Weighted clusters for the spin-1/2 XXZ model on the simple cubic lattice, Δ = 3

Spins 1/2 sit on the infinite simple cubic lattice. Its 3D cell has one site (A), and A(1,0,0) is A shifted by (1,0,0) cells. Each cell's three bonds are equivalent, with J = 1: A–A(1,0,0), A–A(0,1,0), A–A(0,0,1).
H = Σ J (SˣᵢSˣⱼ + SʸᵢSʸⱼ + Δ SᶻᵢSᶻⱼ) counts each bond once, with Δ = 3 and ħ = 1. Bound the ground-state energy per site, e.

Bounds are rounded outwards (lower ones down, upper ones up), and a tiny safety margin can shift even round values. Gaps and percentages come from the printed numbers.

Let t be the mean of ⟨SˣSˣ + SʸSʸ⟩ over the bonds and z that of ⟨SᶻSᶻ⟩ over the bonds. Then e = 3t + 9z. One bond splits by its total Sᶻ, with levels −1.25, −0.25, 0.75. Term by term, e ≥ −3 × 1.25 = −3.7500.

Any state bounds e from above. These repeat a unit along the given cell vectors, perhaps with commuting or disjoint gates on top, so that interval arithmetic can evaluate them on the infinite lattice.
optimized unit | repeated by | e ≤
two unentangled spins | (1,1,0) (1,0,1) (0,1,1) | −2.25 + 10⁻⁶
two spins with 6 commuting gates exp(−iθSᶻSᶻ), one a bond, in local axes | (1,1,0) (1,0,1) (0,1,1) | −2.2993
one 16-site cluster | (2,−2,0) (1,1,2) (1,1,−2) | −2.2791
one 16-site cluster joined by four 4-site gates | (2,−2,0) (1,1,2) (1,1,−2) | −2.2916

For Anderson's cluster bound, spread one cell's total couplings, 3 for t and 9 for z, over the matching terms in a cluster, to make an operator W. Averaged over its symmetry copies, ⟨W⟩ = e in the ground state, so e ≥ λ for its lowest eigenvalue λ. The weights can be tuned, and other terms added with weights that cancel over equivalent places, since neither changes that average. These are six of 35 clusters tried with tuned weights, each the best trade-off of bound and simplicity in its size range, except III, picked as a weaker contrast:
I, A with four of its six neighbours: A, A(0,1,0), A(0,−1,0), A(0,0,1), A(0,0,−1)
II, A with its six neighbours: A, A(1,0,0), A(−1,0,0), A(0,1,0), A(0,−1,0), A(0,0,1), A(0,0,−1)
III, a hexagon with two of its 20 neighbours: A, A(1,0,0), A(1,1,0), A(1,1,1), A(0,1,1), A(0,0,1), A(0,1,0), A(1,0,1)
IV, A with its six neighbours and two further sites: A, A(−1,0,0), A(1,0,0), A(−2,0,0), A(2,0,0), A(0,1,0), A(0,−1,0), A(0,0,1), A(0,0,−1)
V, a bond with its ten neighbours: A, A(1,0,0), A(−1,0,0), A(2,0,0), A(0,1,0), A(0,−1,0), A(0,0,1), A(0,0,−1), A(1,1,0), A(1,−1,0), A(1,0,1), A(1,0,−1)
VI, a bond with its ten neighbours and two further sites: A, A(1,0,0), A(−1,0,0), A(2,0,0), A(−2,0,0), A(3,0,0), A(0,1,0), A(0,−1,0), A(0,0,1), A(0,0,−1), A(1,1,0), A(1,−1,0), A(1,0,1), A(1,0,−1)

The table has certified lower bounds on e, with the number of free weights in brackets. The gap is from a row's best bound to the best trial state's energy, relative to that energy's magnitude, 2.2993.
cluster | sites | bonds | equal weights | tuned weights | added pair terms | added four-site terms | gap | seconds
I | 5 | 4 | −2.4092 | none free | none free | none free | 4.8% | <0.1
II | 7 | 6 | −2.3475 | none free | none free | none free | 2.1% | 0.2
III | 8 | 12 | −2.3882 | none free | none free | none free | 3.9% | 0.4
IV | 9 | 8 | −2.4368 | −2.3347 (4) | −2.3054 (10) | −2.3039 (42) | 0.20% | 3
V | 12 | 15 | −2.3774 | −2.3028 (6) | −2.3022 (14) | not run | 0.13% | 3
VI | 14 | 17 | −2.4154 | −2.3026 (8) | −2.3018 (22) | not run | 0.11% | 14
On VI, tuned weights close 97% of the gap from −2.4154 and added pair terms 0.69%. The 7 sites of II beat the 8 of III by 0.0407.

Number the sites of V from 1 to 12. Each row's terms share its weight evenly.
for | terms | equal weight | mean in a ground state of that W | tuned weight
t | 1–2 | 0.2 | −0.038 | 0.2
t | 1–3, 2–4 | 0.4 | −0.071 | 0.6
t | 1–5, 1–6, 1–7, 1–8, 2–9, 2–10, 2–11, 2–12 | 1.6 | −0.055 | 2
t | 5–9, 6–10, 7–11, 8–12 | 0.8 | −0.164 | 0.2
z | 1–2 | 0.6 | −0.233 | 5.3
z | 1–3, 2–4 | 1.2 | −0.243 | 0.1
z | 1–5, 1–6, 1–7, 1–8, 2–9, 2–10, 2–11, 2–12 | 4.8 | −0.229 | 6.5
z | 5–9, 6–10, 7–11, 8–12 | 2.4 | −0.247 | −2.9
Equal weights let t be −0.164 on 5–9 but −0.038 on the equivalent 1–2. Tuning gives these two terms the weights 0.050 and 0.20, and both means become −0.037 in a mixture of the tuned W's lowest states. For total Sᶻ = 0, 1, 2, 3, 4, W's lowest levels are −2.3028, −2.2879, −2.2861, −2.2944, −2.2881, and no other sector goes below the least of them. With these rounded weights, interval Cholesky factorization proves W ≥ −2.3028, so e ≥ −2.3028.

The best lower bound is the table's entry for VI with added pair terms, whose certificate isn't printed. So −2.3018 ≤ e ≤ −2.2993, which is 0.0493 to 0.0518 below the unentangled state's −2.25. Quantum Monte Carlo on 1000 sites at temperature 1/40 gives an uncertified −2.3001 ± 0.0005.
uncertified mean | optimum of cluster VI | best trial state | difference × coefficient in e
t | −0.0357 | −0.0325 | 0.0096
z | −0.2438 | −0.2447 | −0.0081
The last column adds up to 0.0015, which differs from cluster VI's gap of 0.0025 as its optimum's means are only approximate.

Retuning cluster V, without added terms, at other values of Δ gives these bounds, beside its uncertified means:
Δ | e ≥ | t | z
0 | −0.8315 | −0.28 | −0.03
1 | −1.0001 | −0.22 | −0.11
2 | −1.5846 | −0.06 | −0.23
4 | −3.0387 | −0.03 | −0.25
5 | −3.7806 | −0.02 | −0.25
7 | −5.2717 | −0.01 | −0.25
Used as a trial state at another Δ, the original ground state has energy e + (3z)(Δ − 3), which can't be below that row's bound. Since e ≤ −2.2993, Δ = 4 gives z ≥ (−3.0387 + 2.2993)/3 ≥ −0.247 and Δ = 2 gives z ≤ (−1.5846 + 2.2993)/(−3) ≤ −0.238.